Magnetization steps of spins 1 on an octagonal prism

All 16 sites have spin s = 1. H = Σ J Sᵢ·Sⱼ over 24 bonds:
J = 1 on the path 1–2–…–8, the path 9–10–…–16, 1–8, 1–9, 2–10, 3–11, 4–12, 5–13, 6–14, 7–15, 8–16, 9–16
Bound the lowest energy E(S) of each total spin. With M the total Sᶻ, which M are provably the ground state's in H − hM?

Bounds on E(S) are rounded outwards (lower ones down, upper ones up). Gaps, steps and percentages come from the printed numbers.

The polarized state has E(16) = 24×1 = 24. A magnon Σ uᵢS⁻ᵢ lowers this by ε if εuᵢ = Σⱼ J sⱼ(uᵢ − uⱼ). Here Σⱼ J sⱼ is 3 on every site, which leads to ε(ε − 2)³(ε − 4)³(ε − 6)(ε² − 4ε + 2)²(ε² − 8ε + 14)² = 0. The largest ε is 6. With each spin split into 2s spins 1/2, magnons are bosons whose hard cores and SᶻSᶻ repulsion (J > 0) only raise the energy, so E(16 − k) ≥ 24 − 6k, and ε is the saturation field. A mode with this ε has u = 1 on {1,3,5,7,10,12,14,16} and −1 on {2,4,6,8,9,11,13,15}.

For S = 5, split H − 3M into solvable pieces and their symmetry images, whose minima add up to a lower bound. S(A) sums the spins on the sites A, and a ⊗ b → c gives the sizes of two spins and of their sum. M′ is a piece's own M:
  0.5 S₁·S₂ − 0.5M′ is least at 1 ⊗ 1 → 0: 0.5×(−2) − 0.5×0 = −1 [16 images]
  0.5 S(1,10)·S(2,9) − M′ is least at 2 ⊗ 2 → 1: 0.5×(−5) − 1×1 = −3.5 [8 images]
Bonds in several pieces get their full J: 2×0.5 = 1 on 1–2, 1–9 (and bonds equivalent by symmetry). The pieces' fields total 2×1 + 2×0.5 = 3 on every site. The sum is −16×1 − 8×3.5 = −44, so at M = S, E(S) ≥ −44 + 3S.

A moment bound minimizes ⟨H⟩ requiring only ⟨O†O⟩ ≥ 0 for spin polynomials O of a given degree (at degree 3, scalars and vectors on connected sites), and that S² acts as S(S+1) in the moments used. From degree 2 it also uses two facts about a sector's lowest state: ⟨[H, Sᵢ·Sⱼ×Sₖ]⟩ = 0, and ⟨[O, [H, O]]⟩ ≥ 0 for O = Σ c Sᵢ·Sⱼ. At S = 5 the sizes are 9 (<0.1 s), 296 (0.6 s) and 939 (3 s) moments. Certified bounds on E(S), with the pieces retuned for each S:
S | multiplets | magnons ≥ | pieces ≥ | degree 1 ≥ | degree 2 ≥ | degree 3 ≥ | trial ≤
15 | 15 | 18.000 | 18.000 | −3.001 | 17.712 | 17.994 | 18.000
14 | 120 | 12.000 | 12.000 | −8.626 | 11.800 | 12.152 | 12.231
13 | 664 | 6.000 | 6.000 | −13.876 | 6.263 | 6.653 | 6.783
12 | 2820 | 0.000 | 0.000 | −18.751 | 1.099 | 1.520 | 1.680
11 | 9708 | −6.000 | −5.000 | −23.251 | −3.687 | −3.252 | −3.071
10 | 28,000 | −12.000 | −10.000 | −27.376 | −8.093 | −7.658 | −7.463
9 | 69,120 | −18.000 | −15.000 | −31.126 | −12.116 | −11.694 | −11.488
8 | 148,122 | −24.000 | −20.000 | −34.501 | −15.753 | −15.355 | −15.143
7 | 278,070 | −30.000 | −23.000 | −37.501 | −19.000 | −18.637 | −18.422
6 | 459,576 | −36.000 | −26.000 | −40.126 | −21.856 | −21.535 | −21.319
5 | 669,240 | −42.000 | −29.000 | −42.376 | −24.317 | −24.040 | −23.829
4 | 854,880 | −48.000 | −32.000 | −44.251 | −26.378 | −26.145 | −25.945
3 | 945,504 | −54.000 | −32.000 | −45.751 | −28.033 | −27.838 | −27.659
2 | 877,320 | −60.000 | −32.000 | −46.876 | −29.276 | −29.109 | −28.961
1 | 625,992 | −66.000 | −32.000 | −47.626 | −30.099 | −29.944 | −29.838
0 | 227,475 | −72.000 | −32.000 | −48.001 | −30.507 | −30.339 | −30.282

Relative to the spectrum's width, about 24 + 30.282 = 54.282, the worst gaps to the trial energies are 77% for magnons (at S = 0), 11% for pieces (at S = 4), 39% for degree 1 (at S = 15), 1.2% for degree 2 (at S = 10) and 0.40% for degree 3 (at S = 6).

M = S is lowest wherever its trial energy − hS is below the lower bound − hS′ of every other spin S′. That proves these steps below saturation:
  M = 0 between h = 0 and −29.944 + 30.282 = 0.338
  M = 1 between h = −29.838 + 30.339 = 0.501 and −29.109 + 29.838 = 0.729
  M = 2 between h = −28.961 + 29.944 = 0.983 and −27.838 + 28.961 = 1.123
  M = 3 between h = −27.659 + 29.109 = 1.45 and −26.145 + 27.659 = 1.514
  M = 4 between h = −25.945 + 27.838 = 1.893 and −24.04 + 25.945 = 1.905
  M = 11 between h = −3.071 + 7.658 = 4.587 and 1.52 + 3.071 = 4.591
  M = 12 between h = 1.68 + 3.252 = 4.932 and 6.653 − 1.68 = 4.973
  M = 13 between h = 6.783 − 1.52 = 5.263 and 12.152 − 6.783 = 5.369
  M = 14 between h = 12.231 − 6.653 = 5.578 and 18 − 12.231 = 5.769
  M = 15 between h = 18 − 12.152 = 5.848 and 24 − 18 = 6
The widest of these, at M = 0, spans 5.6% of the saturation field. The table leaves M = 5, 6, 7, 8, 9 and 10 undecided. The graph is bipartite, so Lieb–Mattis gives S = 0 at h = 0 without any numerics.